Five electrons on a sphere around a monopole

Five electrons move on a continuous sphere of radius R = 1.5 bohr, pierced evenly by three flux quanta (all Landau levels, no Zeeman term). In units of R and ħ²/mR², and with kinetic momenta π, H = Σ½πᵢ² + ΣV over ten pairs, with V = 1.5/r along the chord r. E is the lowest level with S = 1/2, L = 5/2.

Bounds are rounded outwards (lower ones down, upper ones up). Gaps come from the printed numbers.

Shells l = 3/2, 5/2, 7/2, 9/2, … have energies 0.75, 3.25, 6.75, 11.25, … This symmetry first occurs in the configuration (3/2)⁵, and has 1, 7, 19, 6, 26, 38, 16, … multiplets at kinetic energies 3.75, 6.25, 8.75, 9.75, 11.25, 12.25, 13.75, … So r ≤ 2 gives E ≥ 3.75 + 10 × 0.75 = 11.25.

In Legendre polynomials 1/r = ΣPₖ and r = 4/3 − (4/5)P₁ − (4/21)P₂ − (4/45)P₃ − … By exchange symmetry and angular momentum J, that state and the first of some other symmetries have these numbers of pairs.
pair | J | ⟨1/r⟩ = ⟨P₀⟩ + ⟨P₁⟩ + … | ⟨r⟩ | S = 1/2, L = 5/2 | S = 3/2, L = 3/2 | S = 1/2, L = 3/2 | S = 1/2, L = 7/2
(3/2)², antisymmetric | 0 | 1 − 3/5 + 1/5 − 1/35 = 4/7 | 16/9 | 3/4 | 5/4 | 2 | 3/4
(3/2)², antisymmetric | 2 | 1 − 3/25 − 3/25 − 1/175 = 132/175 | 2288/1575 | 21/4 | 25/4 | 4 | 21/4
(3/2)², symmetric | 1 | 1 − 11/25 + 1/25 + 3/175 = 108/175 | 176/105 | 29/20 | 3/4 | 6/5 | 3/4
(3/2)², symmetric | 3 | 1 + 9/25 + 1/25 + 1/1225 = 1716/1225 | 2288/2205 | 51/20 | 7/4 | 14/5 | 13/4
For S = 1/2, L = 5/2, first order is 3.75 + 1.5 × (0.4286 + 3.9600 + 0.8949 + 3.5721), so E ≤ 17.034. Bazley's V ≥ Π(ΠV⁻¹Π)⁻¹Π, with Π projecting on this configuration, puts 1/⟨r⟩ for ⟨1/r⟩, giving 3.75 + 1.5 × (0.4219 + 3.6140 + 0.8651 + 2.4575) ≈ 14.788, but the untouched levels start at 6.25, so only that much is proved.

Projecting V + c on all products under a kinetic cut leaves the others above cut − 10c. For example 1/(V + 0.1) ≈ 0.809 − 0.455P₁ − 0.125P₂ − 0.0590P₃ − … Against Rayleigh–Ritz there, relative to the Coulomb shift 12.4:
cut | multiplets | c | lower | upper | gap | time
8.75 | 8 | 0 | 8.750 | 16.553 | 63% | 50 ms
11.25 | 33 | 0 | 11.250 | 16.299 | 41% | 0.15 s
14.75 | 118 | 0 | 14.750 | 16.188 | 12% | 0.45 s
17.25 | 253 | 0.1 | 15.825 | 16.141 | 2.5% | 1.9 s
At the last cut c = 0 would give 15.818. Altogether 15.825 ≤ E ≤ 16.141. In the trial state's main configurations, the projected (and trial) state has weight 0.884 (0.832) in (3/2)⁵, 0.087 (0.114) in (3/2)⁴(5/2), 0.021 (0.034) in (3/2)³(5/2)², 0.004 (0.009) in (3/2)³(5/2)(7/2) and 0.002 (0.004) in (3/2)⁴(7/2), and its pairs average P₁ ≈ −0.137 (−0.143), P₂ ≈ −0.056 (−0.066) and P₃ ≈ −0.004 (−0.009).

The same method encloses those other symmetries' lowest levels.
symmetry | first in | first order | lowest level | against E
S = 3/2, L = 3/2 | (3/2)⁵ | 3.75 + 1.5 × (0.7143 + 4.7143 + 0.4629 + 2.4514) ≈ 16.264 | [15.40, 15.66] | 0.165 to 0.741 below
S = 1/2, L = 3/2 | (3/2)⁵ | 3.75 + 1.5 × (1.1429 + 3.0171 + 0.7406 + 3.9223) ≈ 16.984 | [14.75, 16.18] | order undecided
S = 1/2, L = 7/2 | (3/2)⁵ | 3.75 + 1.5 × (0.4286 + 3.9600 + 0.4629 + 4.5527) ≈ 17.856 | [16.25, 16.72] | 0.109 to 0.895 above